Choosing moments to bound the energy of a seven-site cluster with 11 bonds in the Hubbard model

The seven sites have one orbital each, and the 11 bonds are 1–2–…–7, 1–5, 1–6, 2–7, 3–6 and 4–6. The Hamiltonian is H = −t Σ hᵢⱼ + U Σ nᵢ↑nᵢ↓, where hᵢⱼ = Σσ (c†ᵢσ cⱼσ + h.c.) hops along a bond. Here t = −1 and U = 8, so energies are in units of |t|.

E₀ is the lowest energy of this finite lattice model with seven electrons. Which of nine families of constraints raise a lower bound on it most cheaply?

Bounds are rounded outwards (lower ones down, upper ones up). Unless stated otherwise, gaps and percentages come from the printed numbers.

The one-electron levels are −2.456, −1.618, −0.923, 0, 0.618, 1.065 and 3.314, so seven free electrons leave an open shell, with one in the orbital at 0, at a total of −9.99. With the interaction, the best determinant found gives E₀ ≤ −2.153, and a Lanczos vector of spin 1/2 over 1225 determinants gives E₀ ≤ −2.703. Their difference, 0.550, serves as the correlation energy.

A ground state chosen with total Sᶻ = ½ makes the matrix ⟨A†B⟩ positive semidefinite for A, B in any list of operators, and has ⟨A†(Σnᵢ − 7)⟩ = ⟨A†(Sᶻ − ½)⟩ = 0, so the least ⟨H⟩ under these conditions is a lower bound. The first list has 1, cᵢσ, nᵢ, nᵢ↑nᵢ↓, cᵢ↑cᵢ↓, the spins Sᵢ and their adjoints. Averaging over the symmetry (1↔3, 4↔5) leaves 178 unknown moments, and the bound is −9.785. No state has the optimal moments found. They make site 6 empty, single and double with probabilities p₀ = 0.000, p₁ = 1.000 and p₂ = 0.000, for which Cauchy–Schwarz limits √(⟨h₁₆⟩² + ⟨h₃₆⟩² + ⟨h₄₆⟩² + ⟨h₅₆⟩² + ⟨h₆₇⟩²) to √(8p₁)(√p₀ + √p₂) = 0.00, yet they have √(0.433² + 0.433² + 0.922² + 0.922² + 0.994²) = 1.75.

At site 1 the equations of motion are
  [c₁↑, H] = c₂↑ + c₅↑ + c₆↑ + 8n₁↓c₁↑,
  [n₁↓c₁↑, H] = 8n₁↓c₁↑ + (n₁↓c₂↑ − S⁻₁c₂↓ + c†₂↓c₁↑c₁↓) + (n₁↓c₅↑ − S⁻₁c₅↓ + c†₅↓c₁↑c₁↓) + (n₁↓c₆↑ − S⁻₁c₆↓ + c†₆↓c₁↑c₁↓).
They suggest some of these nine candidates, each taken together with adjoints, spin-rotated images and i ↔ j:
- Hubbard operators: nᵢ↓cᵢ↑ on the 7 sites
- hops: Σσ c†ᵢσ cⱼσ on the 11 bonds
- spin-flip hops: c†ᵢ↑cⱼ↓ on the 11 bonds
- spin-dressed electrons: Sᶻᵢcⱼ↑ + S⁻ᵢcⱼ↓ on the 11 bonds
- pair-dressed holes: c†ⱼ↓cᵢ↑cᵢ↓ on the 11 bonds
- spin-3/2 operators: S⁺ᵢcⱼ↓ on the 11 bonds
- spin-dressed Hubbard operators: Sᶻᵢ(nⱼ↓ − ½)cⱼ↑ + S⁻ᵢ(nⱼ↑ − ½)cⱼ↓ on the 11 bonds
- distant hops: c†ᵢσ cₖσ′ on the 10 pairs i, k two bonds apart
- two-site density matrices: ρ ⪰ 0 on the 11 bonds

Each round tries every candidate left. The table gives the share of the remaining gap that it closes, and in brackets the moments that it adds. Of those that close at least 2% and a third of the round's largest share, the best per added moment is kept. A row ends when its family is kept. We stop after six rounds. Figures for sets whose bounds aren't printed use unrounded values.

candidate | round 1 | round 2 | round 3 | round 4 | round 5 | round 6
Hubbard operators | 82% (74) | 67% (34)
hops | 56% (176) | 27% (150) | 0.3% (150) | 1% (117) | 0.1% (117) | 2% (243)
spin-flip hops | 6% (326) | 11% (300) | 0.3% (300) | 5% (245) | 3% (245) | 0.3% (356)
spin-dressed electrons | 0.1% (392) | 20% (352) | 64% (457)
pair-dressed holes | 45% (321) | 9% (295) | 5% (409) | 8% (672) | 5% (931) | 5% (911)
spin-3/2 operators | 0.2% (587) | 6% (553) | 2% (658) | 21% (663) | 17% (879) | 9% (845)
spin-dressed Hubbard operators | 0.1% (447) | 6% (407) | 37% (457) | 39% (647)
distant hops | 21% (433) | 25% (433) | 1% (411) | 15% (339) | 12% (339)
two-site density matrices | 47% (40)

round | added | moments | largest block | seconds for the kept set | E₀ ≥ | gap/correlation energy
1 | two-site density matrices | 218 | 14 | 0.2 | −6.430 | 678%
2 | Hubbard operators | 252 | 14 | 0.3 | −3.944 | 226%
3 | spin-dressed electrons | 709 | 23 | 1.0 | −3.148 | 81%
4 | spin-dressed Hubbard operators | 1356 | 36 | 2.3 | −2.975 | 49%
5 | distant hops | 1695 | 36 | 4.0 | −2.943 | 44%
6 | spin-3/2 operators | 2540 | 49 | 12 | −2.922 | 40%

The spin-dressed electrons work together with the two-site density matrices: they raise the bound by 0.008 in round 1, but by 0.748 in round 2. Once the two-site density matrices are in, the gain from pair-dressed holes falls from 3.174 to 0.324. Leaving one family out of the final set multiplies its gap by 1.09 (two-site density matrices), 11 (Hubbard operators), 3.3 (spin-dressed electrons), 1.56 (spin-dressed Hubbard operators), 1.03 (distant hops) and 1.10 (spin-3/2 operators).

Here are some uncertified moments of the optima found, beside the symmetry-averaged trial state's. Some spin correlations are left out.

moment | round 1 | round 2 | round 6 | trial state
⟨n₁⟩ | 0.998 | 0.998 | 1.003 | 1.004
⟨n₂⟩ | 1.001 | 0.996 | 0.999 | 0.998
⟨n₄⟩ | 1.000 | 0.996 | 1.004 | 1.003
⟨n₆⟩ | 1.002 | 1.013 | 0.992 | 0.992
⟨n₇⟩ | 0.999 | 1.003 | 0.995 | 0.996
⟨n₁↑n₁↓⟩ | 0.047 | 0.045 | 0.047 | 0.037
⟨n₂↑n₂↓⟩ | 0.039 | 0.048 | 0.046 | 0.042
⟨n₄↑n₄↓⟩ | 0.050 | 0.041 | 0.047 | 0.040
⟨n₆↑n₆↓⟩ | 0.051 | 0.076 | 0.054 | 0.046
⟨n₇↑n₇↓⟩ | 0.034 | 0.036 | 0.032 | 0.030
⟨h₁₂⟩ | −0.743 | −0.632 | −0.546 | −0.510
⟨h₁₅⟩ | −0.932 | −0.662 | −0.584 | −0.320
⟨h₁₆⟩ | −0.810 | −0.535 | −0.412 | −0.433
⟨h₂₇⟩ | −0.880 | −0.609 | −0.536 | −0.522
⟨h₄₅⟩ | −1.140 | −0.596 | −0.582 | −0.765
⟨S₁·S₂⟩ | – | – | −0.320 | −0.344
⟨S₁·S₅⟩ | – | – | −0.345 | −0.116
⟨S₁·S₆⟩ | – | – | −0.203 | −0.311
⟨S₂·S₇⟩ | – | – | −0.341 | −0.370

The mean occupations per one-electron orbital, each rounded on its own, are:

level | round 1 | round 2 | round 6 | trial state
−2.456 | 1.996 | 1.760 | 1.631 | 1.607
−1.618 | 1.998 | 1.587 | 1.527 | 1.435
−0.923 | 1.369 | 1.321 | 1.212 | 1.065
0.000 | 1.073 | 0.977 | 0.953 | 0.961
0.618 | 0.470 | 0.660 | 0.744 | 0.957
1.065 | 0.074 | 0.541 | 0.638 | 0.639
3.314 | 0.021 | 0.155 | 0.295 | 0.336

With the multipliers checked in interval arithmetic, the families kept give −2.922 ≤ E₀ ≤ −2.703. For other values of U, here is the bracket with the first list and Hubbard operators, and the share of it that one more family closes.

U | −8 | −2 | 1 | 2 | 4 | 16
E₀ ≤ | −28.847 | −13.806 | −8.380 | −6.959 | −4.732 | −1.476
E₀ ≥ | −30.325 | −14.205 | −8.499 | −7.367 | −5.794 | −2.330
hops | 0% | 0% | 0% | 0% | 0% | 0%
spin-flip hops | 0% | 0% | 0% | 0% | 0% | 0%
spin-dressed electrons | 9% | 22% | 58% | 59% | 57% | 75%
pair-dressed holes | 20% | 31% | 22% | 12% | 6% | 3%
spin-3/2 operators | 2% | 3% | 6% | 4% | 1% | 1%
spin-dressed Hubbard operators | 4% | 9% | 19% | 15% | 14% | 63%
distant hops | 0% | 0% | 0% | 0% | 0% | 0%
two-site density matrices | 10% | 6% | 5% | 1% | 0.5% | 5%